Several small T2′ blocks in place of one large one

Example 1: ScSe⁻ at 3.40 Å (singlet), in 6-31G

ScSe⁻, with its nuclei 3.40 Å apart along z. We keep 10 electrons in 31 localized RHF/6-31G orbitals, and freeze 46 core electrons. Filled in Hartree–Fock: 1 = s(Sc), 2 = σ(Sc–Se), 3 = s(Se), 4 = px(Se), 5 = py(Se). Empty: 6 = dxy(Sc), 7 = dx²−y²(Sc), 8 = dyz(Sc), 9 = dxz(Sc), 10 = σ*(Sc–Se). Outer (empty, and beyond the valence shells): 11–22 = s, px, py, pz, px′, py′, pz′, dxy, dyz, dz², dxz, dx²−y² on Sc; 23–31 = s, px, py, pz, dxy, dyz, dz², dxz, dx²−y² on Se.

H is the Hamiltonian in these orbitals, defined by its integrals rounded to doubles, and E₀ is its lowest singlet energy, in this finite basis and not the continuum. Energies are in millihartree, measured from the Hartree–Fock energy, rounded to −3159.13921 hartree. Hartree–Fock means the solution that our iterations reach, which need not be the lowest. Bounds are proved, rounding errors included, and other numbers are only computed. The bounds are rounded outwards, and the windows between them come from the printed numbers. A solve can stop short of its optimum, usually by under 0.1 millihartree, so two solves of the same program can differ slightly.

A lower bound L comes from a semidefinite program that writes H − L as a sum of squares, plus terms that vanish at this electron number and spin. The P, Q and G conditions supply the squares O†O in which O is a sum of terms a_p a_q (P), of terms a†_p a†_q (Q), or of terms a†_p a_q and a constant (G). The T2′ condition supplies (C + u)†(C + u) + (C + v)(C + v)†, whose three-body parts cancel. Here C is a sum of cubic terms a†_p a_q a_r, and u and v are sums of single annihilators. We use the doublet part of T2′, in which C has spin ½ and is a sum of terms E_pq a_r, where E_pq = a†_p↑ a_q↑ + a†_p↓ a_q↓. The dual program minimizes the energy over one- and two-electron density matrices that give the vanishing terms a zero mean and no allowed square a negative one. No real state need have these relaxed density matrices. A square's mean is a quadratic form in its coefficients, so each condition says that this form's matrix has no negative eigenvalue. To write it, we normal-order the terms with respect to Hartree–Fock, and count distinct products of spin-orbital operators as orthonormal.

An upper bound comes from a trial state, for which we try two or more choices of orbitals and starting point, suggested by a rough solve with T2′, and keep the most promising. Apart from the bound, we compute the state's second-order perturbation correction, from a random sample of its terms if there are too many to sum.

A selected-CI trial state of about 1 million determinants in atom-centred orbitals gives E₀ ≤ −156.0, and second-order perturbation theory would lower its energy by 0.57. P, Q and G give E₀ ≥ −190.1, so the window between the bounds is 34.1 wide.

The whole T2′ matrix has rows for 31³ = 29791 index triples pqr. It gives E₀ ≥ −162.5, a window of 6.5. Diagonalizing a matrix costs the cube of its size, so it can be cheaper to impose positivity on several smaller blocks of it, which may overlap. Each C then holds the triples of one block, with u and v ranging over all orbitals. We count the cost as the sum of the cubes of the blocks' sizes, relative to 29791³. Some blocks are built from these groups of orbitals. A group's change in occupation is the sum of |occupation − Hartree–Fock occupation| over its orbitals.
group | orbitals | change in occupation in the trial state
s(Sc) | 1 | 0.250
σ(Sc–Se) | 2, 10 | 0.534
filled(Se) | 3–5 | 0.572
empty(Sc) | 6–9 | 0.503
outer(heavy atoms) | 11–31 | 0.302

We first compare some ways to form the blocks. For each block we give its number of triples, and its lowest eigenvalue at the relaxed density matrices of P, Q and G. Eigenvalues are in thousandths. A negative eigenvalue is a violation, and any above −0.05 is shown as 0. In a pattern such as o†oe, the letters say whether p, q and r are occupied (o) or empty (e) in Hartree–Fock, with q and r in either order, and ∗ is any orbital.

(a) One block for each group, holding the triples with any index in that group.
s(Sc): 2791, −49.4; σ(Sc–Se): 5402, −22.4; filled(Se): 7839, −14.9; empty(Sc): 10108, −2.5; outer(heavy atoms): 28791, −38.0.
The cost is 0.97, and E₀ ≥ −170.5, a window of 14.5.

(b) One block for each group, holding the triples with at least two indices in that group.
s(Sc): 91, 0; σ(Sc–Se): 356, 0; filled(Se): 783, −2.2; empty(Sc): 1360, 0; outer(heavy atoms): 22491, −10.2.
The cost is 0.43, and E₀ ≥ −186.3, a window of 30.3.

(c) One block for each group, holding the triples with both q and r in that group.
s(Sc): 31, 0; σ(Sc–Se): 124, 0; filled(Se): 279, −1.1; empty(Sc): 496, 0; outer(heavy atoms): 13671, −3.3.
The cost is 0.097, and E₀ ≥ −189.6, a window of 33.6.

(d) One block for each group, holding the triples with one of q and r in that group and the other occupied.
s(Sc): 279, 0; σ(Sc–Se): 589, −8.6; filled(Se): 651, −5.3; empty(Sc): 1240, 0; outer(heavy atoms): 6510, −7.7.
The cost is 0.011, and E₀ ≥ −185.1, a window of 29.1.

(e) One block for each pattern of occupied and empty orbitals.
o†oo: 125, 0; o†oe: 1300, −1.5; o†ee: 3380, −12.0; e†oo: 650, −8.9; e†oe: 6760, −8.0; e†ee: 17576, −2.6.
The cost is 0.22, and E₀ ≥ −186.0, a window of 30.0.

(f) One block for each number of occupied orbitals among q and r.
∗†oo: 775, −13.4; ∗†oe: 8060, −12.4; ∗†ee: 20956, −24.3.
The cost is 0.37, and E₀ ≥ −180.9, a window of 24.9.

Of those with at least four blocks and a cost under 0.2, (d) is the best, so we start from it and merge blocks. Each round tries several pairs, and keeps the merger that gains most. The tables give the merged block's lowest and fifth-lowest eigenvalues, at the relaxed density matrices before the merger. A round's candidates are the mergers that keep the cost under 0.8. If there are more than ten, we find the five lowest eigenvalues for each, and try the seven with the lowest sum and three others at random. We stop once we have 96% of the whole matrix's gain, or when a round has fewer than two candidates.

Round 1, with the blocks B1 = s(Sc), B2 = σ(Sc–Se), B3 = filled(Se), B4 = empty(Sc) and B5 = outer(heavy atoms).
merger | triples | lowest eigenvalue | fifth
B1+B2 | 806 | −11.6 | −0.3
B1+B3 | 744 | −9.0 | −0.5
B1+B4 | 1519 | −6.5 | −0.3
B1+B5 | 6789 | −13.1 | −2.0
B2+B3 | 1054 | −5.6 | −1.0
B2+B4 | 1829 | −6.4 | −0.4
B2+B5 | 7099 | −12.7 | −5.7
B3+B4 | 1891 | −3.6 | −1.0
B3+B5 | 7161 | −10.4 | −2.6
B4+B5 | 7750 | −7.0 | −2.9
Gains (here and below, from the unrounded bounds), largest first: B3+B5 3.9, B2+B5 3.3, B2+B3 1.9, B1+B5 1.1, B4+B5 0.86, B1+B2 0.71, B2+B4 0.58, B1+B3 0.54, B3+B4 0.50, B1+B4 0.31.
With B3+B5 the cost is 0.014, and E₀ ≥ −181.2, a window of 25.2.

Round 2, with the blocks B1 = s(Sc), B2 = σ(Sc–Se), B3 = filled(Se) + outer(heavy atoms) and B4 = empty(Sc).
merger | triples | lowest eigenvalue | fifth
B1+B2 | 806 | −9.4 | −0.1
B1+B3 | 7254 | −12.2 | −0.9
B1+B4 | 1519 | −5.0 | −0.3
B2+B3 | 7564 | −11.1 | −4.1
B2+B4 | 1829 | −5.8 | −0.4
B3+B4 | 8401 | −8.6 | −4.0
Gains, largest first: B2+B3 4.8, B3+B4 2.0, B1+B3 1.6, B1+B2 0.57, B2+B4 0.53, B1+B4 0.28.
With B2+B3 the cost is 0.016, and E₀ ≥ −176.4, a window of 20.4.

Round 3, with the blocks B1 = s(Sc), B2 = σ(Sc–Se) + filled(Se) + outer(heavy atoms) and B3 = empty(Sc).
merger | triples | lowest eigenvalue | fifth
B1+B2 | 7595 | −9.5 | −0.2
B1+B3 | 1519 | −5.4 | −0.2
B2+B3 | 8804 | −7.7 | −5.4
Gains, largest first: B2+B3 3.6, B1+B2 1.4, B1+B3 0.37.
With B2+B3 the cost is 0.026, and E₀ ≥ −172.8, a window of 16.8.

Leaving aside the mergers that we didn't keep, the choices that nothing as cheap beats are, in order of cost, (d), round 1, round 2, round 3, (a) and the whole matrix, whose cost is 1.

Example 2: dichlorocarbene with its C–Cl3 bond stretched to 3.50 Å, in 6-31G

The definitions and methods carry over from above, with every symbol now referring to this example.

Dichlorocarbene (CCl₂, SMILES Cl[C]Cl, with its heavy atoms numbered from the left), with its C–Cl3 bond stretched from 1.67 to 3.50 Å. Its nuclei are fixed at these points, in Å:
Cl1 −0.184 −2.053 0
C −1.18 −0.71 0
Cl3 0.601 2.304 0
We keep 18 electrons in 24 localized RHF/6-31G orbitals, and freeze 22 core electrons. Filled in Hartree–Fock: 1 = s(Cl1), 2 = pz(Cl1), 3 = p(Cl1), 4 = σ(Cl1–C), 5 = s(C), 6 = σ(C–Cl3), 7 = s(Cl3), 8 = p(Cl3), 9 = pz(Cl3). Empty: 10 = σ*(Cl1–C), 11 = pz(C), 12 = σ*(C–Cl3). Outer (empty, and beyond the valence shells): 13–16 = s, px, py, pz on Cl1; 17–20 = s, px, py, pz on C; 21–24 = s, px, py, pz on Cl3.

Energies are in millihartree, measured from the Hartree–Fock energy, rounded to −956.49552 hartree.

A selected-CI trial state of about 1 million determinants in atom-centred orbitals gives E₀ ≤ −258.7, and second-order perturbation theory would lower its energy by 1.0. P, Q and G give E₀ ≥ −336.3, so the window between the bounds is 77.6 wide.

The whole T2′ matrix has rows for 24³ = 13824 index triples pqr. It gives E₀ ≥ −274.1, a window of 15.4. We count the cost as the sum of the cubes of the blocks' sizes, relative to 13824³. Some blocks are built from these groups of orbitals.
group | orbitals | change in occupation in the trial state
filled(Cl1) | 1–3 | 0.077
σ(Cl1–C) | 4, 10 | 0.090
s(C) | 5 | 0.075
σ(C–Cl3) | 6, 12 | 1.339
filled(Cl3) | 7–9 | 0.041
pz(C) | 11 | 0.076
outer(heavy atoms) | 13–24 | 0.103

(a) One block for each group, holding the triples with q or r in that group.
filled(Cl1): 3240, −7.9; σ(Cl1–C): 2208, −21.9; s(C): 1128, −24.8; σ(C–Cl3): 2208, −28.0; filled(Cl3): 3240, −9.2; pz(C): 1128, −24.4; outer(heavy atoms): 10368, −10.5.
The cost is 0.46, and E₀ ≥ −301.0, a window of 42.3.

(b) One block for each group, holding the triples with any index in that group.
filled(Cl1): 4563, −21.0; σ(Cl1–C): 3176, −23.5; s(C): 1657, −29.5; σ(C–Cl3): 3176, −29.6; filled(Cl3): 4563, −10.2; pz(C): 1657, −25.1; outer(heavy atoms): 12096, −14.5.
The cost is 0.77, and E₀ ≥ −291.6, a window of 32.9.

(c) One block for each group, holding the triples with at least two indices in that group.
filled(Cl1): 594, −2.5; σ(Cl1–C): 272, −2.9; s(C): 70, −11.7; σ(C–Cl3): 272, −2.6; filled(Cl3): 594, −3.0; pz(C): 70, 0; outer(heavy atoms): 6912, −4.6.
The cost is 0.13, and E₀ ≥ −328.8, a window of 70.1.

(d) One block for each group, holding the triples with one of q and r in that group and the other occupied.
filled(Cl1): 1080, −4.1; σ(Cl1–C): 840, −10.0; s(C): 408, −0.5; σ(C–Cl3): 840, −20.8; filled(Cl3): 1080, −3.8; pz(C): 432, −17.6; outer(heavy atoms): 5184, −4.7.
The cost is 0.054, and E₀ ≥ −323.9, a window of 65.2.

(e) One block for each number of occupied orbitals among q and r.
∗†oo: 1944, −16.8; ∗†oe: 6480, −22.0; ∗†ee: 5400, −21.2.
The cost is 0.17, and E₀ ≥ −306.3, a window of 47.6.

(f) One block for occupied p and one for empty p.
o†∗∗: 5184, −37.8; e†∗∗: 8640, −27.0.
The cost is 0.30, and E₀ ≥ −291.8, a window of 33.1.

Of those with at least four blocks and a cost under 0.2, (d) is the best, so we start from it and merge blocks.

Round 1, with the blocks B1 = filled(Cl1), B2 = σ(Cl1–C), B3 = s(C), B4 = σ(C–Cl3), B5 = filled(Cl3), B6 = pz(C) and B7 = outer(heavy atoms). We try 10 of the 21 candidates.
merger | triples | lowest eigenvalue | fifth
B1+B3 | 1344 | −4.4 | −0.4
B1+B4 | 1776 | −7.0 | −2.7
B1+B6 | 1512 | −8.7 | −2.7
B2+B3 | 1200 | −7.9 | −0.7
B2+B4 | 1632 | −5.2 | −2.0
B2+B7 | 6024 | −5.4 | −2.7
B3+B4 | 1200 | −7.7 | −1.9
B3+B6 | 840 | −10.6 | −1.7
B4+B7 | 6024 | −7.0 | −3.0
B5+B6 | 1512 | −3.6 | −0.8
Gains (here and below, from the unrounded bounds), largest first: B2+B7 5.7, B4+B7 4.8, B1+B4 2.3, B1+B6 2.3, B2+B3 2.3, B2+B4 1.8, B3+B4 1.5, B3+B6 1.4, B1+B3 1.0, B5+B6 0.25.
With B2+B7 the cost is 0.084, and E₀ ≥ −318.2, a window of 59.5.

Round 2, with the blocks B1 = filled(Cl1), B2 = σ(Cl1–C) + outer(heavy atoms), B3 = s(C), B4 = σ(C–Cl3), B5 = filled(Cl3) and B6 = pz(C). We try 10 of the 15 candidates.
merger | triples | lowest eigenvalue | fifth
B1+B2 | 6960 | −3.8 | −1.8
B1+B4 | 1776 | −5.6 | −2.0
B1+B6 | 1512 | −7.6 | −1.9
B2+B3 | 6384 | −7.0 | −1.2
B2+B4 | 6816 | −7.9 | −3.4
B2+B6 | 6456 | −7.4 | −2.6
B3+B4 | 1200 | −6.6 | −1.3
B3+B5 | 1344 | −1.0 | 0
B3+B6 | 840 | −9.7 | −1.1
B4+B5 | 1776 | −3.1 | −1.5
Gains, largest first: B2+B4 6.8, B1+B2 5.5, B2+B3 4.1, B2+B6 3.7, B1+B4 2.0, B1+B6 2.0, B4+B5 1.9, B3+B4 1.2, B3+B6 1.2, B3+B5 0.11.
With B2+B4 the cost is 0.12, and E₀ ≥ −311.5, a window of 52.8.

Round 3, with the blocks B1 = filled(Cl1), B2 = σ(Cl1–C) + σ(C–Cl3) + outer(heavy atoms), B3 = s(C), B4 = filled(Cl3) and B5 = pz(C).
merger | triples | lowest eigenvalue | fifth
B1+B2 | 7608 | −3.3 | −1.9
B1+B3 | 1344 | −1.9 | −0.2
B1+B4 | 1728 | −0.6 | −0.1
B1+B5 | 1512 | −6.5 | −1.8
B2+B3 | 7128 | −5.7 | −1.6
B2+B4 | 7608 | −2.6 | −1.3
B2+B5 | 7248 | −8.0 | −3.3
B3+B4 | 1344 | −0.4 | 0
B3+B5 | 840 | −9.1 | −1.0
B4+B5 | 1512 | −3.2 | −0.4
Gains, largest first: B1+B2 6.5, B2+B5 5.9, B2+B3 4.8, B2+B4 4.0, B1+B5 2.1, B3+B5 1.3, B1+B3 0.51, B4+B5 0.24, B1+B4 0.14, B3+B4 0.09.
With B1+B2 the cost is 0.17, and E₀ ≥ −304.9, a window of 46.2.

Round 4, with the blocks B1 = filled(Cl1) + σ(Cl1–C) + σ(C–Cl3) + outer(heavy atoms), B2 = s(C), B3 = filled(Cl3) and B4 = pz(C).
merger | triples | lowest eigenvalue | fifth
B1+B2 | 7776 | −4.7 | −0.6
B1+B3 | 7968 | −2.4 | −1.3
B1+B4 | 8040 | −10.7 | −3.4
B2+B3 | 1344 | −0.3 | 0
B2+B4 | 840 | −7.9 | 0
B3+B4 | 1512 | −2.8 | −0.3
Gains, largest first: B1+B4 7.6, B1+B3 3.9, B1+B2 2.9, B2+B4 1.2, B3+B4 0.23, B2+B3 0.09.
With B1+B4 the cost is 0.20, and E₀ ≥ −297.3, a window of 38.6.

Round 5, with the blocks B1 = filled(Cl1) + σ(Cl1–C) + σ(C–Cl3) + pz(C) + outer(heavy atoms), B2 = s(C) and B3 = filled(Cl3).
merger | triples | lowest eigenvalue | fifth
B1+B2 | 8208 | −3.9 | −0.8
B1+B3 | 8400 | −2.2 | −1.3
B2+B3 | 1344 | −0.3 | 0
Gains, largest first: B1+B3 3.8, B1+B2 3.4, B2+B3 0.11.
With B1+B3 the cost is 0.22, and E₀ ≥ −293.5, a window of 34.8.

Leaving aside the mergers that we didn't keep, the choices that nothing as cheap beats are, in order of cost, (d), round 1, round 2, round 3, round 4, round 5, (f), (b) and the whole matrix, whose cost is 1.

Example 3: vinyl fluoride with its C1–C2 bond stretched to 1.75 Å, in 6-31G

The definitions and methods carry over from above, with every symbol now referring to this example.

Vinyl fluoride (C₂H₃F, SMILES C=CF, with its heavy atoms numbered from the left), with its C1–C2 bond stretched from 1.31 to 1.75 Å. Its nuclei are fixed at these points, in Å:
C1 0.334 −1.428 0
C2 −0.504 0.108 0
F 0.156 1.277 0
H4 −0.216 −2.35 0
H5 1.408 −1.481 0
H6 −1.574 0.257 0
We keep 18 electrons in 30 localized RHF/6-31G orbitals, and freeze 6 core electrons. Filled in Hartree–Fock: 1 = σ(C1–C2), 2 = πz(C1–C2), 3 = σ(C1–H4), 4 = σ(C1–H5), 5 = σ(C2–F), 6 = σ(C2–H6), 7 = sp(F), 8 = p(F), 9 = pz(F). Empty: 10 = σ*(C1–C2), 11 = πz*(C1–C2), 12 = σ*(C1–H4), 13 = σ*(C1–H5), 14 = σ*(C2–F), 15 = σ*(C2–H6). Outer (empty, and beyond the valence shells): 16–19 = s, px, py, pz on C1; 20–23 = s, px, py, pz on C2; 24–27 = s, px, py, pz on F; 28 = s on H4; 29 = s on H5; 30 = s on H6.

Energies are in millihartree, measured from the Hartree–Fock energy, rounded to −176.69573 hartree.

A selected-CI trial state of about 500,000 determinants in localized orbitals gives E₀ ≤ −368.4, and second-order perturbation theory would lower its energy by 6.1. P, Q and G give E₀ ≥ −463.2, so the window between the bounds is 94.8 wide.

The whole T2′ matrix has rows for 30³ = 27000 index triples pqr. It gives E₀ ≥ −378.3, a window of 9.9. We count the cost as the sum of the cubes of the blocks' sizes, relative to 27000³. Some blocks are built from these groups of orbitals.
group | orbitals | change in occupation in the trial state
σ(C1–C2) | 1, 10 | 0.118
πz(C1–C2) | 2, 11 | 0.470
C–H bonds | 3, 4, 6, 12, 13, 15 | 0.148
σ(C2–F) | 5, 14 | 0.061
filled(F) | 7–9 | 0.058
outer(heavy atoms) | 16–27 | 0.070
outer(H) | 28–30 | 0.007

(a) One block for each group, holding the triples with q or r in that group.
σ(C1–C2): 3480, −23.2; πz(C1–C2): 3480, −29.2; C–H bonds: 9720, −21.3; σ(C2–F): 3480, −16.0; filled(F): 5130, −6.0; outer(heavy atoms): 17280, −6.1; outer(H): 5130, −0.6.
The cost is 0.33, and E₀ ≥ −411.0, a window of 42.6.

(b) One block for each group, holding the triples with at least two indices in that group.
σ(C1–C2): 344, −4.9; πz(C1–C2): 344, −6.8; C–H bonds: 2808, −12.1; σ(C2–F): 344, −1.7; filled(F): 756, −1.3; outer(heavy atoms): 9504, −2.7; outer(H): 756, 0.
The cost is 0.045, and E₀ ≥ −453.3, a window of 84.9.

(c) One block for each group, holding the triples with p and at least one of q and r in that group.
σ(C1–C2): 232, −3.9; πz(C1–C2): 232, −0.2; C–H bonds: 1944, −10.5; σ(C2–F): 232, −1.5; filled(F): 513, −0.6; outer(heavy atoms): 6912, −1.7; outer(H): 513, 0.
The cost is 0.017, and E₀ ≥ −458.1, a window of 89.7.

(d) One block for each pattern of occupied and empty orbitals.
o†oo: 729, −4.9; o†oe: 3402, −11.9; o†ee: 3969, −26.7; e†oo: 1701, −20.1; e†oe: 7938, −13.3; e†ee: 9261, −3.3.
The cost is 0.071, and E₀ ≥ −427.6, a window of 59.2.

(e) One block for occupied p and one for empty p.
o†∗∗: 8100, −38.4; e†∗∗: 18900, −29.2.
The cost is 0.37, and E₀ ≥ −395.8, a window of 27.4.

Of those with at least four blocks and a cost under 0.2, (d) is the best, so we start from it and merge blocks.

Round 1, with the blocks B1 = o†oo, B2 = o†oe, B3 = o†ee, B4 = e†oo, B5 = e†oe and B6 = e†ee. We try 10 of the 15 candidates.
merger | triples | lowest eigenvalue | fifth
B1+B2 | 4131 | −7.2 | −3.7
B1+B3 | 4698 | −10.1 | −5.8
B1+B4 | 2430 | −7.1 | −2.2
B1+B5 | 8667 | −5.7 | −3.7
B2+B3 | 7371 | −13.6 | −6.9
B2+B5 | 11340 | −9.7 | −6.0
B2+B6 | 12663 | −5.7 | −3.5
B3+B6 | 13230 | −8.2 | −4.0
B4+B5 | 9639 | −11.9 | −5.7
B4+B6 | 10962 | −8.2 | −3.4
Gains (here and below, from the unrounded bounds), largest first: B4+B5 16.2, B2+B5 9.3, B3+B6 8.5, B2+B3 8.1, B4+B6 6.2, B1+B3 4.9, B2+B6 4.5, B1+B4 4.4, B1+B5 4.1, B1+B2 1.3.
With B4+B5 the cost is 0.091, and E₀ ≥ −411.4, a window of 43.0.

Round 2, with the blocks B1 = o†oo, B2 = o†oe, B3 = o†ee, B4 = e†oo + e†oe and B5 = e†ee.
merger | triples | lowest eigenvalue | fifth
B1+B2 | 4131 | −7.1 | −4.0
B1+B3 | 4698 | −8.4 | −4.6
B1+B4 | 10368 | −7.4 | −4.7
B1+B5 | 9990 | −1.6 | −0.5
B2+B3 | 7371 | −12.6 | −5.7
B2+B4 | 13041 | −9.0 | −5.1
B2+B5 | 12663 | −4.9 | −2.5
B3+B4 | 13608 | −6.3 | −4.2
B3+B5 | 13230 | −1.8 | −0.8
B4+B5 | 18900 | −8.7 | −4.1
Gains, largest first: B2+B4 12.2, B1+B4 11.3, B3+B4 11.2, B2+B3 8.3, B4+B5 7.6, B1+B3 3.9, B2+B5 2.6, B3+B5 1.8, B1+B2 1.4, B1+B5 0.26.
With B2+B4 the cost is 0.16, and E₀ ≥ −399.2, a window of 30.8.

Round 3, with the blocks B1 = o†oo, B2 = o†oe + e†oo + e†oe, B3 = o†ee and B4 = e†ee.
merger | triples | lowest eigenvalue | fifth
B1+B2 | 13770 | −4.0 | −2.9
B1+B3 | 4698 | −4.9 | −2.2
B1+B4 | 9990 | −0.2 | −0.1
B2+B3 | 17010 | −3.9 | −2.5
B2+B4 | 22302 | −5.8 | −2.7
B3+B4 | 13230 | −1.5 | −0.7
Gains, largest first: B2+B3 9.3, B1+B2 7.5, B2+B4 6.7, B1+B3 1.7, B3+B4 1.7, B1+B4 0.03.
With B2+B3 the cost is 0.29, and E₀ ≥ −389.8, a window of 21.4.

Round 4, with the blocks B1 = o†oo, B2 = o†oe + o†ee + e†oo + e†oe and B3 = e†ee.
merger | triples | lowest eigenvalue | fifth
B1+B2 | 17739 | −6.0 | −2.9
B1+B3 | 9990 | 0 | 0
Gains, largest first: B1+B2 6.6, B1+B3 0.00.
With B1+B2 the cost is 0.32, and E₀ ≥ −383.2, a window of 14.8.

Leaving aside the mergers that we didn't keep, the choices that nothing as cheap beats are, in order of cost, (c), (b), (d), round 1, round 2, round 3, round 4 and the whole matrix, whose cost is 1.